A Landau-level droplet of five spin-polarized fermions at L = 30 with Gaussian repulsion: bounds from smaller clusters

Five spin-polarized fermions in the plane are restricted to one Landau level, with orbitals of angular momentum 0, 1, 2, … and total angular momentum L = 30, which leaves 192 states. A pair of relative angular momentum m (odd) has the energy V_m = (1/2)^m, as for a Gaussian potential in the lowest level. Bound the least interaction energy E.

Bounds are rounded outwards (lower ones down, upper ones up), the certificate's constant down, and the first term of each S(x) up. Gaps come from the printed numbers.

The energy is Σ V_m n_m, where n_m ≥ 0 is the mean number of pairs with that m, so conditions on the n_m bound it from below. The m of the 10 pairs sum to 5/2 times the part of L that isn't in the centre of mass, so Σ m n_m ≤ 5·30/2 = 75, a mean m ≤ 15/2. The optimum, on the convex hull of V_m, is n₇ = 7.5 and n₉ = 2.5, with V₇ = 1/128 and V₉ = 1/512, so E ≥ 7.5·(1/128) + 2.5·(1/512) → 0.06.

The guiding-centre structure factor at wave number √x is a mean square. Averaged over directions, that says S(x) = 2.5 exp(x/2) + Σ n_m L_m(x) ≥ 0, with Laguerre's L_m. With the first term rounded up, that optimum has S(0.5) ≈ 3.22 + 7.5·(−0.518) + 2.5·(−0.453) ≈ −1.8. Imposing it at 19 points up to x = 5 gives 0.24, at n₃ ≈ 0.136, n₅ ≈ 7.43, n₁₅ ≈ 1.95 and n₁₇ ≈ 0.481 (rounded afterwards). The rounded certificate is V_m ≥ 0.2097 − 0.015 m + 0.17 L_m(0.5) + 0.052 L_m(0.6) for m = 1, 3, …, 29, so E ≥ 10·0.2097 − 0.015·75 − 0.17·3.22 − 0.052·3.38 ≥ 0.24.

Clusters give another bound. Let e_k(M) be the least energy of k particles with angular momentum M. Any k of the five have the same energy per pair as the whole, and a mean internal M ≤ 30(k − 1)/4, so the lower convex hull of e_k over all M ≤ 30 bounds that energy. Only M near the mean are listed, but the hull also takes in the others, bounded by diagonalization or by the hull for k − 1.
k = 3, mean M ≤ 15: for M = 10 to 20, e₃ ≥ 0.2111, 0.2111, 0.0885, 0.0885, 0.0885, 0.0354, 0.0354, 0.0354, 0.0145, 0.0145, 0.0145. The hull rests on M = 15, so E ≥ (10/3)·0.0354 ≥ 0.11.
k = 4, mean M ≤ 45/2: for M = 18 to 27, e₄ ≥ 0.3196, 0.3196, 0.3109, 0.2966, 0.1796, 0.1796, 0.1768, 0.1768, 0.0975, 0.0975. The hull rests on M = 22 and 26, so E ≥ (10/6)·[(7/8)·0.1796 + (1/8)·0.0975] ≥ 0.28.

From above, the best single configuration, in the orbitals 0, 6, 7, 8, 9, has n₁, n₃, …, n₁₅ ≈ 0.85, 2.53, 2.08, 0.87, 0.66, 0.70, 0.98, 0.96 and, from all its unrounded n_m, E ≤ 0.82. Diagonalization gives 0.01, 2.89, 2.05, 1.25, 0.96, 0.89, 0.81, 0.62 and E ≤ 0.45.
bound | largest matrix | E ≥ | gap/0.45 | time
pairs | 1 | 0.06 | 87% | –
pairs and S(x) | 1 | 0.24 | 47% | 6 ms
k = 3 | 33 | 0.11 | 76% | 20 ms
k = 4 | 169 | 0.28 | 38% | 30 ms

For L = 27 to 32, the best of these methods, rerun at each L, put E in [0.40, 0.72], [0.35, 0.71], [0.31, 0.67], [0.28, 0.45], [0.25, 0.45], [0.23, 0.43].